Four estimates tested against bounds for the Ising model in a tilted field on an open chain of four sites

The bonds ⟨ij⟩ are 1–2, 2–3, 3–4. With Pauli matrices, H = Σ J ZᵢZⱼ − Σ h Xᵢ − Σ b Zᵢ. On which side of the lowest eigenvalue E₀ do the usual estimates from three moments of a state φ fall?
  (a) J = −1; h = 1 on sites 1, 4 and 3 elsewhere; b = 1; φ is spread over all configurations
  (b) J = 2; h = 3; b = 1; φ is built from a configuration of lowest energy

Bounds are rounded outwards (lower ones down, upper ones up), while estimates and Ritz values are rounded to the nearest. Percentages come from the rounded numbers as printed.

(a) No off-diagonal element is positive, so by Perron–Frobenius some ground state is nonnegative and has every symmetry. Up to the site permutation (1 4)(2 3), the amplitudes (with their weights) are ψ₁ on ↑↑↑↑ (1), ψ₂ on ↓↑↑↑ (2), ψ₃ on ↑↓↑↑ (2), ψ₄ on ↓↓↑↑ (2), ψ₅ on ↓↑↓↑ (2), ψ₆ on ↓↑↑↓ (1), ψ₇ on ↑↓↓↑ (1), ψ₈ on ↓↓↓↑ (2), ψ₉ on ↓↓↑↓ (2), ψ₁₀ on ↓↓↓↓ (1). The weight w counts the configurations that share an amplitude. H is symmetric for the squared norm Σ wψ², and ⟨H⟩ = Σ wψ(Hψ)/Σ wψ². On the amplitudes, H acts as
  (Hψ)₁ = −7ψ₁ − 2ψ₂ − 6ψ₃
  (Hψ)₂ = −ψ₁ − 3ψ₂ − 3ψ₄ − 3ψ₅ − ψ₆
  (Hψ)₃ = −3ψ₁ − ψ₃ − ψ₄ − ψ₅ − 3ψ₇
  (Hψ)₄ = −3ψ₂ − ψ₃ − ψ₄ − 3ψ₈ − ψ₉
  (Hψ)₅ = −3ψ₂ − ψ₃ + 3ψ₅ − 3ψ₈ − ψ₉
  (Hψ)₆ = −2ψ₂ + ψ₆ − 6ψ₉
  (Hψ)₇ = −6ψ₃ + ψ₇ − 2ψ₈
  (Hψ)₈ = −3ψ₄ − 3ψ₅ − ψ₇ + ψ₈ − ψ₁₀
  (Hψ)₉ = −ψ₄ − ψ₅ − 3ψ₆ + 3ψ₉ − 3ψ₁₀
  (Hψ)₁₀ = −2ψ₈ − 6ψ₉ + ψ₁₀

φ = (1, 1, 1, 1, 1, 1, 1, 1, 1, 1) has Hφ = (−15, −11, −9, −9, −5, −7, −7, −7, −5, −7) and H²φ = (181, 97, 89, 77, 53, 45, 61, 49, 41, 37). Its means of H, H² and H³ are −128/16, 1136/16, −10464/16, so its energy is η = −8, with variance σ² = 7 and third central moment κ = 26. In the span of φ and Hφ, the Ritz values are η + y ± √(y² + σ²) with y = κ/(2σ²), here −43/7 ± √(169/49 + 7) ≈ −9.375, −2.910, and φ's squared overlap with the lower state is p = [1 + y/√(y² + σ²)]/2 ≈ 0.787.

For any positive ψ, the lowest level is a weighted average of the entry-by-entry ratios Hψ/ψ, as the overlap of ψ with that nonnegative ground state shows. So the least ratio is a lower bound (Barta), while ⟨H⟩ is an upper bound. ψ = (58, 17, 26, 11, 8, 6, 16, 7, 4, 4) gives Hψ = (−596, −172, −267, −113, −78, −52, −154, −70, −37, −34), with ratios of about −10.28, −10.12, −10.27, −10.27, −9.75, −8.67, −9.625, −10, −9.25, −8.5. The least gives E₀ ≥ −298/29 ≥ −10.2759, and ⟨H⟩ = (−34568 − 5848 − 13884 − 2486 − 1248 − 312 − 2464 − 980 − 296 − 136)/(3364 + 578 + 1352 + 242 + 128 + 36 + 256 + 98 + 32 + 16) ≤ −10.1969.

Hence −10.2759 ≤ E₀ ≤ −10.1969, a gap of 2.5% of the trial energy's depth below the best unsymmetrized configuration (at −7). Numerically (uncertified) E₀ ≈ −10.2053, so the lower bound has 89% of the slack.

Set against that enclosure, the estimates from φ (with the Ritz values and p unrounded) are
  Weinstein, η − σ: −10.646, below E₀
  Temple, η − σ²/(β − η) with the upper Ritz value for β: −9.375, above E₀
  Davidson, which multiplies the lower Ritz value's gain on η by 2 − p: −9.668, above E₀
  connected moments, η − σ⁴/κ: −9.885, above E₀
Temple's formula has returned the lower Ritz value, an upper bound: it needs a β that is at most the second level.

(b) Now
  (Hψ)₁ = 2ψ₁ − 6ψ₂ − 6ψ₃
  (Hψ)₂ = −3ψ₁ − 3ψ₄ − 3ψ₅ − 3ψ₆
  (Hψ)₃ = −3ψ₁ − 4ψ₃ − 3ψ₄ − 3ψ₅ − 3ψ₇
  (Hψ)₄ = −3ψ₂ − 3ψ₃ + 2ψ₄ − 3ψ₈ − 3ψ₉
  (Hψ)₅ = −3ψ₂ − 3ψ₃ − 6ψ₅ − 3ψ₈ − 3ψ₉
  (Hψ)₆ = −6ψ₂ − 2ψ₆ − 6ψ₉
  (Hψ)₇ = −6ψ₃ − 2ψ₇ − 6ψ₈
  (Hψ)₈ = −3ψ₄ − 3ψ₅ − 3ψ₇ + 4ψ₈ − 3ψ₁₀
  (Hψ)₉ = −3ψ₄ − 3ψ₅ − 3ψ₆ − 3ψ₁₀
  (Hψ)₁₀ = −6ψ₈ − 6ψ₉ + 10ψ₁₀

φ = (0, 0, 0, 0, 1, 0, 0, 0, 0, 0) has Hφ = (0, −3, −3, 0, −6, 0, 0, −3, −3, 0) and H²φ = (36, 18, 30, 36, 72, 36, 36, 6, 18, 36). Its means of H, H² and H³ are −12/2, 144/2, −1296/2, so η = −6, with σ² = 36 and κ = 216. The Ritz values are −3 ± √(9 + 36) ≈ −9.708, 3.708, and p ≈ 0.724.

ψ = (34, 35, 52, 28, 59, 35, 41, 25, 31, 15) gives Hψ = (−454, −468, −694, −373, −783, −466, −544, −329, −411, −186), with ratios of about −13.35, −13.37, −13.35, −13.32, −13.27, −13.31, −13.27, −13.16, −13.26, −12.4. The least gives E₀ ≥ −468/35 ≥ −13.3715, and ⟨H⟩ = (−15436 − 32760 − 72176 − 20888 − 92394 − 16310 − 22304 − 16450 − 25482 − 2790)/(1156 + 2450 + 5408 + 1568 + 6962 + 1225 + 1681 + 1250 + 1922 + 225) ≤ −13.2926.

Hence −13.3715 ≤ E₀ ≤ −13.2926, a gap of 1.1% of the trial energy's depth below the best unsymmetrized configuration (at −6). Numerically E₀ ≈ −13.2934, so the lower bound has 99% of the slack.

Set against that enclosure, the estimates from φ (with the Ritz values and p unrounded) are
  Weinstein: −12.000, above E₀
  Temple: −9.708, above E₀
  Davidson: −10.733, above E₀
  connected moments: −12.000, above E₀
Weinstein's interval η ± σ always holds some level, but here not the lowest.